Traces of powers of H for an Ising–XXZ model on a triangle with a tail

Each site has a spin ½ with Pauli matrices X, Y, Z, and a string is a product of these. From symmetries and four moments of the spectrum, bound the lowest eigenvalue E₀ of
  (a) H = 2Z₁Z₂ + 2Z₁Z₃ + 2Z₂Z₃ + 2Z₃Z₄ + 3X₁X₃ + 3Y₁Y₃
  (b) H = −Z₁Z₂ + 3Z₁Z₃ + 3Z₂Z₃ − Z₃Z₄ + 2X₁X₃ + 2Y₁Y₃
  (c) H = 2Z₁Z₂ + 3Z₁Z₃ + 3Z₂Z₃ + 3Z₃Z₄ + 2X₂X₃ + 2Y₂Y₃

Bounds are rounded outwards (lower ones down, upper ones up). Percentages come from the rounded numbers as printed.

(a) Let τ be the trace divided by 16, which picks out the constant term. Then τ(H) = 0 and τ(H²) = 4 + 4 + 4 + 4 + 9 + 9 = 34. The commuting pairs give
  2(2Z₁Z₂)(2Z₁Z₃) = 8Z₂Z₃
  2(2Z₁Z₂)(2Z₂Z₃) = 8Z₁Z₃
  2(2Z₁Z₂)(2Z₃Z₄) = 8Z₁Z₂Z₃Z₄
  2(2Z₁Z₃)(2Z₂Z₃) = 8Z₁Z₂
  2(2Z₁Z₃)(2Z₃Z₄) = 8Z₁Z₄
  2(2Z₁Z₃)(3X₁X₃) = −12Y₁Y₃
  2(2Z₁Z₃)(3Y₁Y₃) = −12X₁X₃
  2(2Z₂Z₃)(2Z₃Z₄) = 8Z₂Z₄
  2(3X₁X₃)(3Y₁Y₃) = −18Z₁Z₃
so H² = 34 + 8Z₂Z₃ − 10Z₁Z₃ + 8Z₁Z₂Z₃Z₄ + 8Z₁Z₂ + 8Z₁Z₄ − 12Y₁Y₃ − 12X₁X₃ + 8Z₂Z₄. Pairing equal strings, τ(H³) = 2·8 + 2·(−10) + 2·8 + 3·(−12) + 3·(−12) = −60 and τ(H⁴) = 34² + 8² + 10² + 8² + 8² + 8² + 12² + 12² + 8² = 1864.

By Samuelson's inequality, a value taken by a fraction w of a list is within √(variance·(1/w − 1)) of its mean. With w = 1/16, E₀ ≥ −√(34·15) = −√510 ≥ −22.5832. But Z₂ and X₁X₂X₃X₄ commute with H and anticommute with each other, so every level is at least double. Then w = 1/8 and E₀ ≥ −√238 ≥ −15.4273.

The same inequality holds for the spectrum of (H − 1)². For (H − a)², the mean is τ(H²) + a² and the variance is τ(H⁴) − τ(H²)² − 4aτ(H³) + 4a²τ(H²). Here the mean is 34 + 1 = 35 and the variance is 1864 − 1156 + 240 + 136 = 1084. So (E₀ − 1)² ≤ 35 + √(1084·7) = 35 + 2√1897, and E₀ ≥ −10.0503.

The best mixed state proportional to (H − b)² has as its energy the lower root of τ(H²)x² − τ(H³)x − τ(H²)². From 34x² + 60x − 1156 = 0, E₀ ≤ −15/17 − 23√19/17 ≤ −6.7796. To do better, take these blocks side by side (unnormalized, with Z = 1 on ↑):
  4|↑↓↑⟩ − 3|↓↑↑⟩ on sites 1, 3 and 4, with ⟨Z₁⟩ = 7/25, ⟨Z₃⟩ = ⟨Z₃Z₄⟩ = −7/25, ⟨X₁X₃⟩ = ⟨Y₁Y₃⟩ = −24/25, ⟨Z₁Z₃⟩ = −1
  |↑⟩ on site 2, with ⟨Z₂⟩ = 1
A term's mean is the product of its parts' means in the blocks. This gives ⟨H⟩ = 2·(7/25) + 2·(−1) + 2·(−7/25) + 2·(−7/25) + 3·(−24/25) + 3·(−24/25) = −8.32.

Hence −10.0503 ≤ E₀ ≤ −8.32, a gap of 21% of the trial energy's depth below the spectrum's mean (at 0). Numerically (uncertified) E₀ ≈ −8.3246, so the lower bound has over 99% of the slack.

(b) Here τ(H²) = 1 + 9 + 9 + 1 + 4 + 4 = 28. The commuting pairs give
  2(−Z₁Z₂)(3Z₁Z₃) = −6Z₂Z₃
  2(−Z₁Z₂)(3Z₂Z₃) = −6Z₁Z₃
  2(−Z₁Z₂)(−Z₃Z₄) = 2Z₁Z₂Z₃Z₄
  2(3Z₁Z₃)(3Z₂Z₃) = 18Z₁Z₂
  2(3Z₁Z₃)(−Z₃Z₄) = −6Z₁Z₄
  2(3Z₁Z₃)(2X₁X₃) = −12Y₁Y₃
  2(3Z₁Z₃)(2Y₁Y₃) = −12X₁X₃
  2(3Z₂Z₃)(−Z₃Z₄) = −6Z₂Z₄
  2(2X₁X₃)(2Y₁Y₃) = −8Z₁Z₃
so H² = 28 − 6Z₂Z₃ − 14Z₁Z₃ + 2Z₁Z₂Z₃Z₄ + 18Z₁Z₂ − 6Z₁Z₄ − 12Y₁Y₃ − 12X₁X₃ − 6Z₂Z₄. Pairing equal strings, τ(H³) = −18 + 3·(−14) + 3·(−6) + 2·(−12) + 2·(−12) = −126 and τ(H⁴) = 28² + 6² + 14² + 2² + 18² + 6² + 12² + 12² + 6² = 1704.

With w = 1/16, E₀ ≥ −√(28·15) = −2√105 ≥ −20.4940. Again every level is at least double. Then w = 1/8 and E₀ ≥ −14.

The same inequality holds for the spectrum of (H + 1/2)². Here the mean is 28 + 1/4 = 113/4 and the variance is 1704 − 784 − 252 + 28 = 696. So (E₀ + 1/2)² ≤ 113/4 + √(696·7) = 113/4 + 2√1218, and E₀ ≥ −10.4021.

From 28x² + 126x − 784 = 0, E₀ ≤ −8. To do better, take these blocks side by side:
  |↑↓↓⟩ − 3|↓↓↑⟩ on sites 1, 2 and 3, with ⟨Z₃⟩ = ⟨Z₁Z₂⟩ = 4/5, ⟨X₁X₃⟩ = ⟨Y₁Y₃⟩ = −3/5, ⟨Z₁Z₃⟩ = −1, ⟨Z₂Z₃⟩ = −4/5
  |↑⟩ on site 4, with ⟨Z₄⟩ = 1
This gives ⟨H⟩ = −4/5 + 3·(−1) + 3·(−4/5) − 4/5 + 2·(−3/5) + 2·(−3/5) = −47/5 = −9.4.

Hence −10.4021 ≤ E₀ ≤ −9.4, a gap of 11% of the trial energy's depth below the spectrum's mean (at 0). Numerically E₀ ≈ −9.4031, so the lower bound has over 99% of the slack.

(c) Here τ(H²) = 4 + 9 + 9 + 9 + 4 + 4 = 39. The commuting pairs give
  2(2Z₁Z₂)(3Z₁Z₃) = 12Z₂Z₃
  2(2Z₁Z₂)(3Z₂Z₃) = 12Z₁Z₃
  2(2Z₁Z₂)(3Z₃Z₄) = 12Z₁Z₂Z₃Z₄
  2(3Z₁Z₃)(3Z₂Z₃) = 18Z₁Z₂
  2(3Z₁Z₃)(3Z₃Z₄) = 18Z₁Z₄
  2(3Z₂Z₃)(3Z₃Z₄) = 18Z₂Z₄
  2(3Z₂Z₃)(2X₂X₃) = −12Y₂Y₃
  2(3Z₂Z₃)(2Y₂Y₃) = −12X₂X₃
  2(2X₂X₃)(2Y₂Y₃) = −8Z₂Z₃
so H² = 39 + 4Z₂Z₃ + 12Z₁Z₃ + 12Z₁Z₂Z₃Z₄ + 18Z₁Z₂ + 18Z₁Z₄ + 18Z₂Z₄ − 12Y₂Y₃ − 12X₂X₃. Pairing equal strings, τ(H³) = 2·18 + 3·12 + 3·4 + 2·(−12) + 2·(−12) = 36 and τ(H⁴) = 39² + 4² + 12² + 12² + 18² + 18² + 18² + 12² + 12² = 3085.

With w = 1/16, E₀ ≥ −√(39·15) = −3√65 ≥ −24.1868. But Z₁ and X₁X₂X₃X₄ commute with H and anticommute with each other, so every level is at least double. Then w = 1/8 and E₀ ≥ −√273 ≥ −16.5228.

The same inequality holds for the spectrum of (H − 3)². Here the mean is 39 + 9 = 48 and the variance is 3085 − 1521 − 432 + 1404 = 2536. So (E₀ − 3)² ≤ 48 + √(2536·7) = 48 + 2√4438, and E₀ ≥ −10.4625.

From 39x² − 36x − 1521 = 0, E₀ ≤ 6/13 − 47√3/13 ≤ −5.8004. To do better, take these blocks side by side:
  5|↑↑↓⟩ − 2|↑↓↑⟩ on sites 1, 2 and 3, with ⟨Z₃⟩ = ⟨Z₁Z₃⟩ = −21/29, ⟨Z₁Z₂⟩ = 21/29, ⟨X₂X₃⟩ = ⟨Y₂Y₃⟩ = −20/29, ⟨Z₂Z₃⟩ = −1
  |↑⟩ on site 4, with ⟨Z₄⟩ = 1
This gives ⟨H⟩ = 2·(21/29) + 3·(−21/29) + 3·(−1) + 3·(−21/29) + 2·(−20/29) + 2·(−20/29) = −251/29 ≤ −8.6551.

Hence −10.4625 ≤ E₀ ≤ −8.6551, a gap of 21% of the trial energy's depth below the spectrum's mean (at 0). Numerically E₀ ≈ −8.6569, so the lower bound has over 99% of the slack.